A four-state model of the C–H spin correlation in the methyl anion, bounded by hand

The methyl anion, CH₃⁻, has three equal bonds from C, spaced evenly about the z axis at the polar angle ∠HCz, one of them in the yz plane. It has C–H = 1.14 Å and ∠HCz = 62°. Take the Coulomb Hamiltonian Ĥ of 8 electrons (2 more are frozen) in 7 orbitals: 2a₁² 1e⁴ 3a₁² of Hartree–Fock (RHF) in aug-cc-pVDZ, and the 3 virtual combinations closest to the STO-3G space. A is the C–H spin correlation, the scalar product of the valence spins on the two atoms, averaged over the 3 such bonds. Atomic orbitals are the valence STO-3G functions, projected on the active orbitals and Löwdin-orthogonalized.

Keep only the RHF determinant Φ and the normalized parts 1e² → 2e² of ĤΦ, 2a₁ 1e → 2e 4a₁ of AΦ and 1e 3a₁ → 2e 4a₁ of ĤΦ. In that order, rounding defines a finite model. With rows separated by semicolons, the energy above Φ's, in 0.01 Eh, is
H = [0, 19, 9, 7; 19, 159, −15, 3; 9, −15, 186, −1; 7, 3, −1, 148],
and A = −0.3733 + 0.01B, with
B = [0, 18, 19, 4; 18, −2, −14, −3; 19, −14, −1, 1; 4, −3, 1, 8].
Enclose ⟨B⟩ in the lowest eigenvector ψ of H, whose eigenvalue is E₀. Bounds are rounded outwards.

The bounds on s² and 2sΔ, and the second proof's energy U, are rounded up before they are used. Widths and the percentage come from the printed numbers.

Without its first row and column, H has Gershgorin discs that start at 159 − 15 − 3 = 141, 186 − 15 − 1 = 170 and 148 − 3 − 1 = 144. By interlacing, its second eigenvalue is at least β = 141. The discs of B give −41 ≤ B ≤ 41. A trial vector with mean energy U and variance σ² is within an angle of ψ whose sine s obeys s² ≤ σ²/(σ² + (β − U)²). If B has mean b and variance Δ² in it, splitting ψ along and across it gives b − 2sΔ − s²(b + 41) ≤ ⟨B⟩ ≤ b + 2sΔ + s²(41 − b).

Φ itself has U = b = 0, σ² = 19² + 9² + 7² = 491 and Δ² = 18² + 19² + 4² = 701. So s² ≤ 491/(491 + 141²) ≈ 0.0242, 2sΔ ≤ 8.24, and ⟨B⟩ lies in [−10, 10].

First-order perturbation theory gives (1, −19/159, −9/186, −7/148), and 20 times that rounds to v = (20, −2, −1, −1). Then v·v = 406, Hv = (−54, 74, 25, −13) and Bv = (−59, 381, 408, 77), so U = −1240/406 ≈ −3.0542, σ² = 9186/406 − U² ≈ 13.298, b = −2427/406 ≈ −5.978 and Δ² = 321035/406 − b² ≈ 755.0. So s² ≤ 13.298/(13.298 + 144.054²) ≈ 0.000641, 2sΔ ≤ 1.40, and ⟨B⟩ lies in [−7.5, −4.5].

Correcting each entry but the first by its residual over H_ii − U gives (20, −2 − 67.9/162.1, −1 − 21.9/189.1, −1 + 16.1/151.1), and 5 times that rounds to v = (100, −12, −6, −4). Then v·v = 10196, Hv = (−310, 70, −32, 78) and Bv = (−346, 1920, 2070, 398), so U = −31960/10196 ≈ −3.134563, σ² = 108108/10196 − U² ≈ 0.77750, b = −71652/10196 ≈ −7.027 and Δ² = 8249420/10196 − b² ≈ 759.7. So s² ≤ 0.77750/(0.77750 + 144.135²) ≈ 3.75×10⁻⁵, 2sΔ ≤ 0.338, and ⟨B⟩ lies in [−7.37, −6.68].

A second proof needs no gap. If H + λB − L is positive, its mean in ψ gives λ⟨B⟩ ≥ L − E₀ ≥ L − U, with U = −3.1345 from the last v. Each L is just under the lowest eigenvalue of H + λB, found numerically, at the best of 12 round λ of each sign. For λ = 0.05 and L = −3.5017 that matrix is [3.5017, 19.9, 9.95, 7.2; 19.9, 162.4017, −15.7, 2.85; 9.95, −15.7, 189.4517, −0.95; 7.2, 2.85, −0.95, 151.9017]. Eliminating from the last row up, exactly but shown rounded, leaves [3.16043, 19.76491, 9.99503; 19.76491, 162.34823, −15.68218; 9.99503, −15.68218, 189.44576], then [2.6331, 20.59229; 20.59229, 161.05007], and finally 2.6331 − 20.59229²/161.05007 ≈ 0.0001. All pivots are positive, so ⟨B⟩ ≥ (−3.5017 + 3.1345)/0.05 = −7.344.

For λ = −0.05 and L = −2.7999 that matrix is [2.7999, 18.1, 8.05, 6.8; 18.1, 161.8999, −14.3, 3.15; 8.05, −14.3, 188.8499, −1.05; 6.8, 3.15, −1.05, 150.3999]. Eliminating from the last row up, exactly but shown rounded, leaves [2.49245, 17.95758, 8.09747; 17.95758, 161.83393, −14.27801; 8.09747, −14.27801, 188.84257], then [2.14524, 18.56981; 18.56981, 160.75439], and finally 2.14524 − 18.56981²/160.75439 ≈ 0.0001. All pivots are positive, so ⟨B⟩ ≤ (−2.7999 + 3.1345)/(−0.05) = −6.692.

The two intervals are about equally wide. Together they put ⟨B⟩ in [−7.344, −6.692], and this model's ⟨A⟩ in [−0.44674, −0.44022]. Diagonalization (uncertified) gives E₀ = −3.1391, a second eigenvalue of 146.9 against β = 141, and ⟨B⟩ = −7.018, of whose size the width is 9.3%. With all ¹A′ states of these orbitals, ⟨A⟩ would be −0.463; the bounds cover neither the truncation nor the rounding.